Ground-state bootstrap of two planar rotors with dipole-like coupling

The angles φⱼ have period 2π, and nⱼ = −i ∂/∂φⱼ has no cut-off. H = n₁² + 0.5n₂² + V, with
  V = 2 cos 2φ₁ − 3 cos(φ₁ + φ₂) − cos(φ₁ − φ₂) − 6 cos 2φ₂.
Bound the ground energy E₀ on both sides.

Bounds are rounded outwards (lower ones down, upper ones up). Gaps and growth factors come from the printed numbers.

The ground state is invariant under (φ₁, φ₂) → (−φ₁, −φ₂) and (φ₁, φ₂) → (φ₁ + π, φ₂ + π). For an angle θ, write i[H, θ] = 2κm with [θ, m] = i, and V′ = i[m, V]. The stationarity of m sin tθ is the recursion 2κt⟨m cos tθ m⟩ = ⟨V′ sin tθ⟩ − ½κt³⟨cos tθ⟩. For instance, at t = 1:
  θ = 2φ₁: κ = 4, m = 0.5n₁, V′ = −2 sin 2φ₁ + 1.5 sin(φ₁ + φ₂) + 0.5 sin(φ₁ − φ₂)
    ⟨m cos θ m⟩ = (−4 − 8⟨cos 2φ₁⟩ + ⟨cos(φ₁ + φ₂)⟩ + 3⟨cos(φ₁ − φ₂)⟩ + 4⟨cos 4φ₁⟩ − 3⟨cos(3φ₁ + φ₂)⟩ − ⟨cos(3φ₁ − φ₂)⟩)/32
  θ = φ₁ + φ₂: κ = 1.5, m = (2n₁ + n₂)/3, V′ = (−8 sin 2φ₁ + 9 sin(φ₁ + φ₂) + sin(φ₁ − φ₂) + 12 sin 2φ₂)/3
    ⟨m cos θ m⟩ = (18 − 2⟨cos 2φ₁⟩ − 9⟨cos(φ₁ + φ₂)⟩ + 8⟨cos(φ₁ − φ₂)⟩ + 2⟨cos 2φ₂⟩ + 16⟨cos(3φ₁ + φ₂)⟩ − 18⟨cos(2φ₁ + 2φ₂)⟩ − 24⟨cos(φ₁ + 3φ₂)⟩)/36
  θ = φ₁ − φ₂: κ = 1.5, m = (2n₁ − n₂)/3, V′ = (−8 sin 2φ₁ + 3 sin(φ₁ + φ₂) + 3 sin(φ₁ − φ₂) − 12 sin 2φ₂)/3
    ⟨m cos θ m⟩ = (6 − 6⟨cos 2φ₁⟩ + 8⟨cos(φ₁ + φ₂)⟩ − 9⟨cos(φ₁ − φ₂)⟩ + 6⟨cos 2φ₂⟩ + 16⟨cos(3φ₁ − φ₂)⟩ − 6⟨cos(2φ₁ − 2φ₂)⟩ − 24⟨cos(φ₁ − 3φ₂)⟩)/36

For a real periodic F, H is the local energy ε = (H exp F)/exp F plus a positive form in the operators ∂ⱼ − ∂ⱼF. Take
  F = −0.3 cos 2φ₁ + 0.7 cos(φ₁ + φ₂) + 0.3 cos(φ₁ − φ₂) + cos 2φ₂
  ∂₁F = 0.6 sin 2φ₁ − 0.7 sin(φ₁ + φ₂) − 0.3 sin(φ₁ − φ₂)
  ∂₂F = −0.7 sin(φ₁ + φ₂) + 0.3 sin(φ₁ − φ₂) − 2 sin 2φ₂
  ε = −1.615 + 0.905 cos 2φ₁ − 2.07 cos(φ₁ + φ₂) − 0.83 cos(φ₁ − φ₂) − 4.105 cos 2φ₂ + 0.18 cos 4φ₁ − 0.42 cos(3φ₁ + φ₂) − 0.18 cos(3φ₁ − φ₂) + 0.3675 cos(2φ₁ + 2φ₂) + 0.0675 cos(2φ₁ − 2φ₂) + 0.7 cos(φ₁ + 3φ₂) + 0.3 cos(φ₁ − 3φ₂) + cos 4φ₂
A sum of squares proves ε ≥ −6.04, so E₀ ≥ −6.04. With more harmonics,
  F = −0.3 cos 2φ₁ + 0.76 cos(φ₁ + φ₂) + 0.3 cos(φ₁ − φ₂) + 1.28 cos 2φ₂ − 0.04 cos(φ₁ + 3φ₂) − 0.05 cos 4φ₂
  ε = −2.3335 + 0.914 cos 2φ₁ − 1.9104 cos(φ₁ + φ₂) − 1.0788 cos(φ₁ − φ₂) − 3.222 cos 2φ₂ + 0.18 cos 4φ₁ − 0.456 cos(3φ₁ + φ₂) − 0.18 cos(3φ₁ − φ₂) + 0.4392 cos(2φ₁ + 2φ₂) + 0.0675 cos(2φ₁ − 2φ₂) + 0.7828 cos(φ₁ + 3φ₂) + 0.436 cos(φ₁ − 3φ₂) + 1.2324 cos 4φ₂ + 0.024 cos(3φ₁ + 3φ₂) − 0.076 cos(2φ₁ + 4φ₂) − 0.2296 cos(φ₁ + 5φ₂) − 0.03 cos(φ₁ − 5φ₂) − 0.256 cos 6φ₂ + 0.0044 cos(2φ₁ + 6φ₂) + 0.012 cos(φ₁ + 7φ₂) + 0.01 cos 8φ₂
Now ε ≥ −5.9, so E₀ ≥ −5.9.

At level L, an operator O combines products of up to L of V's exponentials, and of up to L − 1 with one nⱼ. Every state has ⟨O†O⟩ ≥ 0, and the ground state is stationary and has ⟨O†[H, O]⟩ ≥ 0 too. The least and greatest ⟨H⟩ that they allow bound E₀, by exactly checked semidefinite duals. The gap is from the lower bound to the best trial energy, relative to the zero-point energy, E₀ − min V ≈ 3.45.

L | operators | lower, from ⟨O†O⟩ alone | lower | upper | gap | seconds
1 | 11 | −5.91 | −5.85 | none | 0.070 | 0.06
2 | 43 | −5.630 | −5.6142 | −4.81 | 0.0014 | 0.7
3 | 99 | −5.6129 | −5.60941 | −5.49 | 4.1×10⁻⁵ | 17

Trial states give E₀ ≤ −5.575 (a product state) and E₀ ≤ −5.60927 (all |nⱼ| ≤ 15). With constraints left out at level 2:

restriction | lower | distance from the best trial energy grows by
no exponential multiplies an nⱼ | −5.665 | ×11
only multiples of one term's angle | −5.6156 | ×1.3
no product of two exponentials | −5.639 | ×6.0
no new operator uses φ₁ − φ₂ | −5.6159 | ×1.3
no new operator uses 2φ₂ | −5.637 | ×5.6

The constraints bound other means too. The last two columns are uncertified.

mean of | certified at level 2, with ⟨H⟩ ≤ the trial energy | an optimum of ⟨O†O⟩ ≥ 0 at level 1 | product state
cos(φ₁ − φ₂) | [0.5628, 0.5716] | 0.54 | 0.61
cos(φ₁ + φ₂) | [0.6276, 0.6351] | 0.61 | 0.61
cos 2φ₁ | [0.0684, 0.0768] | 0.014 | 0.087
cos 2φ₂ | [0.7999, 0.8037] | 0.80 | 0.81
n₁² | [0.349, 0.373] | 0.32 | 0.35
n₁n₂ | [0.110, 0.122] | 0.10 | 0 within 10⁻⁴
n₂² | [2.292, 2.335] | 1.87 | 2.33

The mean of 2 cos 2φ₁ is provably positive, so that term is frustrated. The harmonic approximation min V + ½Σω, with min V ≈ −9.058 and ω ≈ 3.50, 5.11, gives −4.753, which is provably too high.